The ground-state spin of Cu₁₁ as an 11-site fragment of the face-centred cubic lattice

All 11 sites are Cu²⁺ (s = 1/2). H = Σ J Sᵢ·Sⱼ over 24 bonds (model values, cm⁻¹):
J = 100 on 1–3, 1–4, 2–3, 2–6, 3–4, 3–5, 3–6, 3–7, 4–6, 4–7, 4–8, 4–9, 5–7, 6–7, 6–8, 6–10, 7–9, 7–10, 8–9, 8–10, 8–11, 9–10, 9–11, 10–11
Without diagonalizing, which total spin from 1/2 to 11/2 has the least energy E(S)? M is the total Sᶻ.

Bounds are rounded outwards (lower ones down, upper ones up) unless marked “about”. Differences and the percentage come from the printed bounds.

Lieb–Mattis fails on the loop 1–3–4–1, with its 3 antiferromagnetic bonds. A best collinear state turns 3, 6, 8, 9 down and frustrates 1–4, 3–6, 4–7, 5–7, 6–8, 7–10, 8–9, 10–11, for an energy −600 + 2×200 = −200 and |M| = 3/2. Others tie with it at |M| = 1/2.

S(A) sums the spins on the sites A, and a ⊗ b → c gives the sizes of two spins and of their sum. In a coupled state Sᵢ acts as gᵢS(A) (projection theorem), with g = 1 at first. Joining A to B adds the energy K times the product S(A)·S(B), where K = Σ J gᵢgⱼ over the bonds between them:
  Align S(2,5) to 1: g = 1/2.
  Align S(6,9) to 1: g = 1/2.
  Align S(7,8) to 1: g = 1/2.
  S₁ with S₄, 1/2 ⊗ 1/2 → 0: product (0 − 0.75 − 0.75)/2 = −0.75, K = 100, energy −75.
  S₁₀ with S₁₁, 1/2 ⊗ 1/2 → 0: product (0 − 0.75 − 0.75)/2 = −0.75, K = 100, energy −75.
  S(6,9) with S(7,8), 1 ⊗ 1 → 0: product (0 − 2 − 2)/2 = −2, K = 4×100×(1/2)×(1/2) = 100, energy −200.
  S(2,5) with S₃, 1 ⊗ 1/2 → 1/2: product (0.75 − 2 − 0.75)/2 = −1, K = 2×100×(1/2) = 100, energy −100.
So min E ≤ −2×75 − 200 − 100 = −450, with S = 1/2 carried by S(2,3,5). A matrix-product state certifies E(1/2) ≤ −484.24. Any sector with a lower bound above that is out.

Split H − 365M into solvable pieces, whose minima add up to a lower bound. M′ is a piece's own M:
  60 S₁·S₄ − 60M′ is least at 1/2 ⊗ 1/2 → 0: 60×(−0.75) − 60×0 = −45; likewise S₂·S₆ and S₅·S₇
  20 S₈·S₁₁ − 20M′ is least at 1/2 ⊗ 1/2 → 0: 20×(−0.75) − 20×0 = −15; likewise S₉·S₁₁ and S₁₀·S₁₁
  60 S₃·S(1,2,5) − 120M′ is least at 1/2 ⊗ 3/2 → 1: 60×(−1.25) − 120×1 = −195
  20 S(1,3,4)² − 60M′ is least at spin 1/2: 20×0.75 − 60×(1/2) = −15; likewise S(2,3,6)² and S(3,5,7)²
  20 S(4,6,8)² − 45M′ is least at spin 1/2: 20×0.75 − 45×(1/2) = −7.5; likewise S(4,7,9)² and S(6,7,10)²
  30 S(4,8,9)² − 90M′ is least at spin 1/2: 30×0.75 − 90×(1/2) = −22.5; likewise S(6,8,10)² and S(7,9,10)²
  20 S(8,9,11)² − 60M′ is least at spin 1/2: 20×0.75 − 60×(1/2) = −15; likewise S(8,10,11)² and S(9,10,11)²
  30 S(3,4,6,7)² − 65M′ is least at spin 1: 30×2 − 65×1 = −5
Bonds in several pieces get their full J: 60 + 40 = 100 on 1–3, 1–4, 3–4, 4–6, 4–8, 8–9; 2×40 + 20 = 100 on 8–11 (and bonds equivalent by symmetry). The pieces' fields total 120 + 2×60 = 240 on 1, 2, 5; 120 + 65 + 3×60 = 365 on 3; 90 + 65 + 2×60 + 2×45 = 365 on 4, 6, 7; 2×90 + 2×60 + 45 + 20 = 365 on 8, 9, 10; 3×60 + 3×20 = 240 on 11. The field missing on single spins costs at most 4×125×(1/2) = 250. Subtract the squares' s(s+1) terms, 697.5. The sum is −3×45 − 3×15 − 195 − 3×15 − 3×7.5 − 3×22.5 − 3×15 − 5 − 250 − 697.5 = −1507.5, so at M = S, E(S) ≥ −1507.5 + 365S. That reaches −484.24 at S ≈ 2.80, and excludes S ≥ 7/2.

A moment bound minimizes ⟨H⟩ requiring only ⟨O†O⟩ ≥ 0 for spin polynomials O of a given degree (at degree 3, scalars and vectors on connected sites), and that S² acts as S(S+1) in the moments used. Optimality adds two facts about a sector's lowest state: ⟨[H, Sᵢ·Sⱼ×Sₖ]⟩ = 0, and ⟨[O, [H, O]]⟩ ≥ 0 for O = Σ c Sᵢ·Sⱼ. Certified bounds on E(S) (costs are for S = 1/2), with a dash where one wasn't run:
S | multiplets | degree 1 (16 moments, <0.1 s) ≥ | degree 2 (208, 0.2 s) ≥ | + optimality (208, 0.3 s) ≥ | + degree 3 (954, 2 s) ≥ | trial ≤
1/2 | 132 | −813.43 | −510.19 | −505.41 | −489.00 | −484.24
3/2 | 165 | −805.83 | −472.20 | −466.84 | −458.88 | −457.57
5/2 | 110 | −733.81 | −336.21 | – | – | –
The spins not listed are already excluded.

Degree 1 removes none; degree 2 removes S = 3/2 and 5/2. E(1/2) is enclosed to 4.76 cm⁻¹ (0.98% of 484.24). So the ground state has S = 1/2. The lowest level of another spin lies between −458.88 + 484.24 = 25.36 and −457.57 + 489 = 31.43 cm⁻¹ higher. In H − hM, no higher spin crosses before h = 25.36 cm⁻¹, about 27 T at g = 2 (0.9337 cm⁻¹ per tesla).

Uncertified, symmetrized ⟨Sᵢ·Sⱼ⟩ at S = 1/2 in the last relaxation (trial state in brackets), for one bond of each symmetry class: −0.31 (−0.33) on 1–3, −0.36 (−0.38) on 1–4, −0.01 (0.02) on 3–4, −0.14 (−0.10) on 4–6, −0.22 (−0.23) on 4–8, −0.13 (−0.07) on 8–9, −0.25 (−0.31) on 8–11.